Delsarte–Yudin bounds for 56 particles on the sphere S² with the long-range repulsion −r

N = 56 classical particles lie on the unit sphere in ℝ³, and r is the chord between two. The energy E sums −r over all 1540 pairs, and E₀ is its minimum.

Bounds are rounded outwards (lower ones down, upper ones up). Gaps come from the printed bounds, and shares of the gap are rounded so that they add up.

With t = x·y = 1 − r²/2, a pair has f(t) = −(2 − 2t)^(1/2). The zonal polynomials of S² are P₁ = t, P₂ = (3t² − 1)/2, P₃ = (5t³ − 3t)/2, P₄ = (35t⁴ − 30t² + 3)/8, P₅ = (63t⁵ − 70t³ + 15t)/8, P₆ = (231t⁶ − 315t⁴ + 105t² − 5)/16, P₇ = (429t⁷ − 693t⁵ + 315t³ − 35t)/16, … By the addition theorem, each structure factor S_k = 1 + (1/28) Σ_pairs P_k(t) is a sum of squares. For h = Σ c_k P_k,
E = 1568 c₀ − 28 h(1) + Σ_pairs (f − h) + 28 Σ_(k≥1) c_k S_k,
so E₀ ≥ 1568 c₀ − 28 h(1) if h ≤ f and c₁, c₂, … ≥ 0.

Where should h touch f? The uniform moments are ⟨t^j⟩ = 0, 1/3, 0, 1/5, 0, 1/7, 0, 1/9, 0, … If S₁ to S_m vanished, a particle's 55 partners would have Σ t^j = 56⟨t^j⟩ − 1 = −1, 53/3, −1, 51/5, −1, 7, −1, 47/9, −1, … up to j = m. Rule m, the Gauss or Radau quadrature for these sums, puts w partners at each root t of a polynomial. As f's derivatives are nonnegative, its Hermite interpolant there is an h ≤ f. Each has c_k ≥ 0, and proves E₀ ≥ 28 Σ w f. The last column is the rule's own 1 + Σ w P_(m+1)(t), which no real configuration can make negative. The table skips some m, and its entries are calculated from the unrounded t and w.
m | polynomial | t (w) | f(t) | lower bound | S_(m+1)
1 | 55t + 1 | −0.018 (55) | −1.427 | −2198 | −26
2 | (t + 1)(81t − 25) | −1 (13.74), 0.309 (41.26) | −2.000, −1.176 | −2127.9 | −29
3 | 78t² + 3t − 25 | −0.586 (27.45), 0.547 (27.55) | −1.781, −0.9516 | −2102.8 | −20
4 | (t + 1)(125t² − 44t − 25) | −1 (6.09), −0.305 (28.11), 0.657 (20.8) | −2.000, −1.615, −0.8287 | −2095.17 | −21
6 | (t + 1)(385t³ − 135t² − 165t + 27) | −1 (3.41), −0.586 (17.97), 0.153 (21.24), 0.783 (12.37) | −2.000, −1.781, −1.302, −0.6581 | −2089.52 | −16
7 | 350t⁴ + 35t³ − 285t² − 15t + 27 | −0.865 (9.47), −0.358 (17.77), 0.305 (17.82), 0.818 (9.93) | −1.931, −1.648, −1.179, −0.6028 | −2088.547 | −13
9 | 1953t⁵ + 315t⁴ − 2030t³ − 210t² + 405t + 15 | −0.910 (6.38), −0.556 (12.91), −0.037 (15.38), 0.486 (13.1), 0.855 (7.23) | −1.954, −1.764, −1.440, −1.014, −0.5381 | −2087.846 | −9.6
11 | 330t⁶ + 99t⁵ − 405t⁴ − 90t³ + 120t² + 15t − 5 | −0.937 (4.47), −0.684 (9.43), −0.288 (12.32), 0.164 (12.53), 0.576 (10.19), 0.870 (6.06) | −1.968, −1.835, −1.605, −1.293, −0.9208, −0.5102 | −2087.6823 | −4.8
12 | (t + 1)(429t⁶ − 495t⁴ + 135t² − 5) | −1 (1), −0.872 (5.9), −0.592 (9.55), −0.209 (11.55), 0.209 (11.55), 0.592 (9.55), 0.872 (5.9) | −2.000, −1.935, −1.784, −1.555, −1.258, −0.9037, −0.5065 | −2087.6685 | 0
The rule for m = 13 is the same. Rule 12 has S₁₄ = 15, S₁₅ = 0, S₁₆ = −3.8, S₁₇ = 0, S₁₈ = 0.24.

For an explicit h of degree 6, round the nodes to −1, −0.6, −0.6, 0.2, 0.2, 0.8, 0.8 (doubled where h is tangent). Calculated unrounded and shown to 5 decimals, f's divided differences are
order 0: −2, −1.78885, −1.78885, −1.26491, −1.26491, −0.63246, −0.63246
order 1: 0.52786, 0.55902, 0.65493, 0.79057, 1.05409, 1.58114
order 2: 0.07788, 0.11989, 0.16955, 0.43921, 0.87841
order 3: 0.03501, 0.06208, 0.19261, 0.73201
order 4: 0.02256, 0.09324, 0.38528
order 5: 0.03927, 0.2086
order 6: 0.09408
h = −2 + 0.52786(t + 1) + 0.07788(t + 1)(t + 0.6) + 0.03501(t + 1)(t + 0.6)² + 0.02256(t + 1)(t + 0.6)²(t − 0.2) + 0.03927(t + 1)(t + 0.6)²(t − 0.2)² + 0.09408(t + 1)(t + 0.6)²(t − 0.2)²(t − 0.8)
= −1.41495 + 0.71246t + 0.17882t² + 0.03765t³ + 0.02551t⁴ + 0.13334t⁵ + 0.09408t⁶
= −1.3368 + 0.7922 P₁ + 0.17858 P₂ + 0.07432 P₃ + 0.03515 P₄ + 0.01693 P₅ + 0.00652 P₆.
Here f − h = (t + 1)(t + 0.6)²(t − 0.2)²(t − 0.8)² f⁽⁷⁾(ξ)/5040 ≥ 0, h(1) = −0.2331 and E₀ ≥ −2089.6.

Rule 12 violates S₁₆ ≥ 0. Linear programs go further, with h ≤ f proved in interval arithmetic.
degree | k > 12 held at S_k ≈ 0 | nearest shells t (w) with w ≥ 0.01, uncertified | lower bound | next S_k ≤ −0.002 (k ≤ 34) | seconds
16 | 16 | 0.222 (11.02), 0.594 (9.42), 0.872 (5.88) | −2087.6671 | S₁₇ = −3.2 | 0.08
17 | 15, 16, 17 | 0.238 (10.04), 0.596 (9.29), 0.872 (5.86) | −2087.6663 | S₁₈ = −4.8 | 0.09
18 | 15, 16, 17, 18 | 0.297 (6.21), 0.601 (8.97), 0.872 (5.83) | −2087.6649 | S₁₉ = −4.6 | 0.09
19 | 15, 16, 17, 18, 19 | 0.382 (3.64), 0.608 (8.43), 0.873 (5.8) | −2087.6636 | S₂₀ = −4.6 | 0.09
34 | 15, 16, 17, 18, 19, 20, 21, 22, 23, 26, 27, 30, 32, 34 | 0.524 (4.95), 0.636 (5.29), 0.873 (5.73) | −2087.6612 | – | 0.2

The best of 1000 numerical descents has, numerically, the point group C2, 28 kinds of site and the Delaunay coordinations 5 (×12), 6 (×44), with t from −1 to 0.896. Its verified energy gives −2087.6612 ≤ E₀ ≤ −2087.6411. Random positions average −2053.33, so the correlation energy (the amount that the upper bound saves) is 34.31. Relative to the correlation energy, the gap is 322% at degree 1, 117% at 2, 44% at 3, 22% at 4, 5.5% at 6, 2.6% at 7, 0.60% at 9, 0.12% at 11, 0.080% at 12, 0.076% at 16, 0.073% at 17, 0.069% at 18, 0.066% at 19 and 0.059% at 34.

Of the remaining gap of 0.0201, Σ (f − h) supplies 41.4% (all shares are uncertified, and from unrounded values). Here the trial's pairs are assigned to the relaxed optimum's nearest shell in t, for the first 7 of 14:
r | partners, relaxed | partners, trial | share of gap
0.503 | 5.73 | 5.86 | 37.0%
0.853 | 5.29 | 4.79 | 3.7%
0.975 | 4.95 | 6 | 0.5%
1.246 | 8.81 | 7.64 | 0.2%
1.389 | 3.87 | 4.86 | under 0.1%
1.559 | 6.72 | 4.32 | under 0.1%
1.604 | 2.99 | 5.04 | under 0.1%
The S_k supply 58.6%, with 28.0% from those that the next table leaves out. Forbidding P_k at degree 34 adds the last column to the relative gap. A 0 means zero within the solvers' tolerance.
k | c_k | relaxed S_k | trial S_k | share of gap | loss
1 | 0.797 | 0 | 0 | 0% | 2100%
2 | 0.186 | 0 | 4.8×10⁻⁷ | under 0.1% | 263%
10 | 0.00135 | 0 | 0.043 | 8.1% | 0.45%
11 | 0.000528 | 0 | 0.052 | 3.9% | 0.18%
12 | 0.000135 | 0 | 0.23 | 4.3% | 0.025%
13 | 0 | 3.0 | 5.2 | 0% | 0
14 | 0 | 8.8 | 4.2 | 0% | 0
15 | 4.94×10⁻⁵ | 0 | 0.92 | 6.4% | 0.0056%
16 | 9.71×10⁻⁵ | 0 | 0.58 | 7.9% | 0.010%

No slack term can exceed the gap, so a ground state has every r ≥ 0.24 (by interval bounds on the last f − h; the trial's least is 0.457) and S₁ ≤ 0.0201/(28c₁) ≤ 0.00091, or |Σx| ≤ 0.23.